Choosing moments to bound the energy of a C₂₄H₁₈ hydrocarbon with four hexagons in the Hubbard model

The molecule is C₂₄H₁₈, with the SMILES C(=Cc1c(-c2ccccc2)ccc2ccccc12)c1ccccc1. Its 24 carbons, numbered in that order, have one π orbital each, and the 27 bonds are 1–2–…–10, 11–12–…–18, 19–20–21–22–23–24, 1–19, 3–18, 4–11, 5–10, 13–18 and 19–24. The Hamiltonian is H = −t Σ hᵢⱼ + U Σ nᵢ↑nᵢ↓, where hᵢⱼ = Σσ (c†ᵢσ cⱼσ + h.c.) hops along a bond. Here t = 1 and U = 4, so energies are in units of t.

E₀ is the lowest energy of this finite lattice model with 24 π electrons. Which of 11 families of constraints raise a lower bound on it most cheaply?

Bounds are rounded outwards (lower ones down, upper ones up). Unless stated otherwise, gaps and percentages come from the printed numbers.

The Hückel levels are ±2.452, ±2.139, ±2.104, ±1.732, ±1.519, ±1.308, ±1.198, ±1 (twice), ±0.853, ±0.810 and ±0.382, so 24 free electrons close a shell below a gap of 0.764, at a total of −32.99. With the interaction, the best determinant found, which breaks spin symmetry with |n↑ − n↓| up to 0.78, gives E₀ ≤ −12.508, and a matrix-product state of bond dimension 200 gives E₀ ≤ −15.428. Their difference, 2.920, serves as the correlation energy.

A ground state makes the matrix ⟨A†B⟩ positive semidefinite for A, B in any list of operators, and has ⟨A†(Σnᵢ − 24)⟩ = 0, so the least ⟨H⟩ under these conditions is a lower bound. The first list has 1, cᵢσ, nᵢ, nᵢ↑nᵢ↓, cᵢ↑cᵢ↓, the spins Sᵢ and their adjoints. Averaging over spin rotations, particle–hole conjugation and the four permutations of the atoms that preserve H leaves 906 unknown moments, and the bound is −32.995, which up to rounding is no better than dropping the interaction. No state has the optimal moments found. They make atom 19 empty, single and double with probabilities p₀ = 0.000, p₁ = 1.000 and p₂ = 0.000, for which Cauchy–Schwarz limits √(⟨h₁,₁₉⟩² + ⟨h₁₉,₂₀⟩² + ⟨h₁₉,₂₄⟩²) to √(8p₁)(√p₀ + √p₂) = 0.00, yet they have √(0.879² + 1.196² + 1.196²) = 1.91.

At atom 3 the equations of motion are
  [c₃↑, H] = −c₂↑ − c₄↑ − c₁₈↑ + 4n₃↓c₃↑,
  [n₃↓c₃↑, H] = 4n₃↓c₃↑ − (n₃↓c₂↑ − S⁻₃c₂↓ + c†₂↓c₃↑c₃↓) − (n₃↓c₄↑ − S⁻₃c₄↓ + c†₄↓c₃↑c₃↓) − (n₃↓c₁₈↑ − S⁻₃c₁₈↓ + c†₁₈↓c₃↑c₃↓).
They suggest some of these 11 candidates, each taken together with adjoints, spin-rotated images and i ↔ j:
- Hubbard operators: nᵢ↓cᵢ↑ on the 24 atoms
- bond hops: c†ᵢσ cⱼσ′ on the 27 bonds
- bond pairs: cᵢσ cⱼσ′ on the 27 bonds
- spin-dressed electrons: Sᶻᵢcⱼ↑ + S⁻ᵢcⱼ↓ on the 27 bonds
- charge-dressed electrons: nᵢcⱼ↑ on the 27 bonds
- spin twists: Sᵢ×Sⱼ on the 27 bonds
- distant charge dressings: nᵢcₖ↑ on the 36 pairs i, k two bonds apart
- distant pairs: cᵢσ cₖσ′ on the 36 pairs i, k two bonds apart
- two-site density matrices: ρ ⪰ 0 on the 27 bonds
- three-site density matrices: ρ ⪰ 0 on the 36 connected triples
- stationarity conditions: ⟨[H, A†B]⟩ = 0, true of any eigenstate, for A and B of the form cᵢ↑ or nᵢ↓cᵢ↑

Each round tries every candidate left. The table gives the share of the remaining gap that it closes, and in brackets the moments that it adds. Of those that close at least 2% and a third of the round's largest share, the best per added moment is kept. A row ends when its family is kept, and too large means over 3500 moments. We stop after five rounds. Figures for sets whose bounds aren't printed use unrounded values.

candidate | round 1 | round 2 | round 3 | round 4 | round 5
Hubbard operators | 87% (286) | 80% (265)
bond hops | 81% (1248) | 72% (1248) | 0% (1248) | too large | too large
bond pairs | 48% (444) | 31% (444) | 0% (444) | 0% (414) | 0% (414)
spin-dressed electrons | 0% (823) | 38% (802) | 50% (1192)
charge-dressed electrons | 61% (823) | 42% (802) | 20% (1192) | too large | too large
spin twists | 0% (222) | 22% (222) | 0% (222) | 13% (222)
distant charge dressings | 0% (1272) | 6% (1272) | 3% (1792) | too large | too large
distant pairs | 0% (1410) | 8% (1410) | 0% (1354) | too large | too large
two-site density matrices | 33% (21)
three-site density matrices | 72% (1049) | 59% (1028) | 16% (972) | 19% (830) | 7% (800)
stationarity conditions | 0% (384) | 0% (384) | 0% (282) | 0.3% (282) | 1% (282)

round | added | moments | largest block | seconds for the kept set | E₀ ≥ | gap/correlation energy
1 | two-site density matrices | 927 | 21 | 1.2 | −27.204 | 403%
2 | Hubbard operators | 1192 | 40 | 1.7 | −17.730 | 79%
3 | spin-dressed electrons | 2384 | 82 | 6.5 | −16.580 | 39%
4 | spin twists | 2606 | 82 | 9.3 | −16.432 | 34%
5 | three-site density matrices | 3406 | 82 | 21 | −16.365 | 32%

The spin-dressed electrons work together with the two-site density matrices: they raise the bound by under 0.001 in round 1, but by 4.418 in round 2. Once the Hubbard operators are in, the gain from bond hops falls from 8.499 to under 0.001. Leaving one family out of the final set multiplies its gap by 1.00 (two-site density matrices), 2.6 (Hubbard operators), 2.0 (spin-dressed electrons), 1.00 (spin twists) and 1.07 (three-site density matrices).

Here are some uncertified moments of the optima found, beside the symmetry-averaged trial state's. Spin correlations are left out where the energy needn't fix them yet.

moment | round 1 | round 2 | round 5 | trial state
⟨n₁↑n₁↓⟩ | 0.053 | 0.084 | 0.098 | 0.100
⟨n₂↑n₂↓⟩ | 0.053 | 0.087 | 0.100 | 0.102
⟨n₃↑n₃↓⟩ | 0.043 | 0.105 | 0.122 | 0.129
⟨n₄↑n₄↓⟩ | 0.050 | 0.104 | 0.121 | 0.128
⟨n₅↑n₅↓⟩ | 0.051 | 0.110 | 0.124 | 0.129
⟨n₆↑n₆↓⟩ | 0.063 | 0.090 | 0.104 | 0.112
⟨n₇↑n₇↓⟩ | 0.063 | 0.095 | 0.106 | 0.112
⟨h₁₂⟩ | 1.236 | 1.097 | 1.177 | 1.251
⟨h₁,₁₉⟩ | 1.143 | 0.893 | 0.803 | 0.667
⟨h₂₃⟩ | 1.115 | 0.931 | 0.846 | 0.700
⟨h₃₄⟩ | 1.101 | 0.879 | 0.944 | 1.018
⟨h₃,₁₈⟩ | 1.034 | 0.856 | 0.861 | 0.844
⟨h₄₅⟩ | 0.928 | 0.806 | 0.741 | 0.622
⟨h₄,₁₁⟩ | 1.203 | 0.969 | 0.951 | 0.921
⟨S₁·S₂⟩ | – | – | −0.426 | −0.478
⟨S₁·S₁₉⟩ | – | – | −0.205 | −0.134
⟨S₂·S₃⟩ | – | – | −0.225 | −0.148
⟨S₃·S₄⟩ | – | – | −0.258 | −0.288
⟨S₃·S₁₈⟩ | – | – | −0.213 | −0.192
⟨S₄·S₅⟩ | – | – | −0.163 | −0.102

With the multipliers checked in interval arithmetic, the families kept give −16.365 ≤ E₀ ≤ −15.428. For other values of U, here is the bracket with the first list and Hubbard operators. Adding the bond pairs, spin twists, two-site density matrices or stationarity conditions closes under 0.5% of it in each case.

U | 1 | 2 | 8 | 16
E₀ ≤ | −27.355 | −22.548 | −8.656 | −4.486
E₀ ≥ | −27.674 | −23.537 | −11.430 | −6.410